Thermal correlation of the spin-½ XYZ model on the NbO net with two types of bond at T = 20

The infinite NbO net has sites A, B and C in each cell (x,y,z). With a bare letter meaning cell 0, the bonds of type 1 are the translates of A–B, A–B(−1,−1,0), A–C, A–C(−1,0,−1) and B–C(0,1,0); those of type 2 are the translates of B–C(0,0,−1). Each site has Pauli matrices X, Y, Z, and H is the sum of −XᵢXⱼ − 2 YᵢYⱼ − 3 ZᵢZⱼ over bonds of type 1 and −(1/2) XᵢXⱼ − YᵢYⱼ − (3/2) ZᵢZⱼ over bonds of type 2. Bound ⟨Z₁Z₂⟩, where spin 1 is on A and spin 2 is on B, in any equilibrium state at temperature T = 20 that has all of H's symmetries.

Bounds are rounded outwards (lower ones down, upper ones up), unless marked "about". Gaps come from the printed numbers.

In equilibrium no local operator a can lower the free energy, which gives the energy–entropy balance ⟨a†[H,a]⟩/T ≥ ⟨a†a⟩ ln(⟨a†a⟩/⟨aa†⟩). The right side is convex, and so at least its tangent (1 + t)⟨a†a⟩ − c⟨aa†⟩ whenever c ≥ eᵗ.

Number the nearby sites 3 = B(−1,−1,0), 4 = C, 5 = C(−1,0,−1), 6 = A(1,1,0), 7 = C(0,1,0), 8 = C(0,0,−1). Then [H, X₁] = 4iZ₁Y₂ − 6iY₁Z₂ + 4iZ₁Y₃ − 6iY₁Z₃ + 4iZ₁Y₄ − 6iY₁Z₄ + 4iZ₁Y₅ − 6iY₁Z₅ and [H, Z₁] = 2iY₁X₂ − 4iX₁Y₂ + 2iY₁X₃ − 4iX₁Y₃ + 2iY₁X₄ − 4iX₁Y₄ + 2iY₁X₅ − 4iX₁Y₅, and so on. Symmetry, with complex conjugation, reduces the averages needed below to m₁ = ⟨Z₁Z₂⟩, m₂ = ⟨X₁X₂⟩, m₃ = ⟨Y₁Y₂⟩, m₄ = ⟨Y₂Y₇⟩, m₅ = ⟨Z₂Z₇⟩, m₆ = ⟨Y₂Y₈⟩, m₇ = ⟨Z₂Z₈⟩, m₈ = ⟨X₂X₇⟩, m₉ = ⟨X₂X₈⟩, m₁₀ = ⟨X₁X₆⟩, m₁₁ = ⟨X₁X₇⟩, m₁₂ = ⟨X₁X₈⟩, m₁₃ = ⟨Z₂Z₃⟩ and m₁₄ = ⟨Z₂Z₄⟩. Each inequality is scaled to whole numbers.

For a lower bound:
a = −iY₁ has ⟨a†a⟩ = 1, ⟨aa†⟩ = 1 and ⟨a†[H,a]⟩ = 24m₁ + 8m₂, and with t = 0, c = 1 gives 3m₁ + m₂ ≥ 0.
a = −iY₂ − X₁Z₂ − iY₁ has ⟨a†a⟩ = 3 − 2m₁ + 2m₂ + 2m₃, ⟨aa†⟩ = 3 + 2m₁ − 2m₂ + 2m₃ and ⟨a†[H,a]⟩ = −8 + 56m₁ + 4m₂ + 8m₃ + 4m₄ + 6m₅ + 2m₆ + 3m₇ + 4m₈ + 2m₉ + 4m₁₀ + 4m₁₁ + 2m₁₂ − 12m₁₃ − 24m₁₄, and with t = 1/4, c = 9/7 gives −41 + 1102m₁ − 682m₂ + 66m₃ + 28m₄ + 42m₅ + 14m₆ + 21m₇ + 28m₈ + 14m₉ + 28m₁₀ + 28m₁₁ + 14m₁₂ − 84m₁₃ − 168m₁₄ ≥ 0.
Added with weights 657, 1, these make −41 + 3073m₁ − 25m₂ + 66m₃ + 28m₄ + 42m₅ + 14m₆ + 21m₇ + 28m₈ + 14m₉ + 28m₁₀ + 28m₁₁ + 14m₁₂ − 84m₁₃ − 168m₁₄ ≥ 0. As no m exceeds 1 in size, m₁ ≥ −519/3073, about −0.169.

Imposing this for every a on k connected sites, at 12 equally spaced t up to ±0.6875, with stationarity and positive density matrices on k + 1 sites, is a semidefinite program. Gaps are relative to a 14-site cluster's uncertified 0.14.
k | shapes of k sites | unknown averages | m₁ ≥ | m₁ ≤ | gap | time
1 | 2 | 9 | −0.288 | 1.000 | 920% | 0.1 s
2 | 3 | 27 | 0.024 | 0.387 | 259% | 0.3 s
3 | 6 | 351 | 0.071 | 0.288 | 155% | 9 s

At k = 3, the range is [−0.998, 1.000] without the balance inequalities, [0.065, 0.911] with only the negative t, [0.065, 0.289] with only the positive t, and [0.070, 0.301] with four t up to ±0.5625. Leaving out stationarity changes neither end by as much as 0.001. At other temperatures, with the t spaced to suit, it is [0.032, 0.044] at T = 80, [0.054, 0.102] at T = 40, [0.047, 0.737] at T = 10 and [−0.017, 0.986] at T = 5.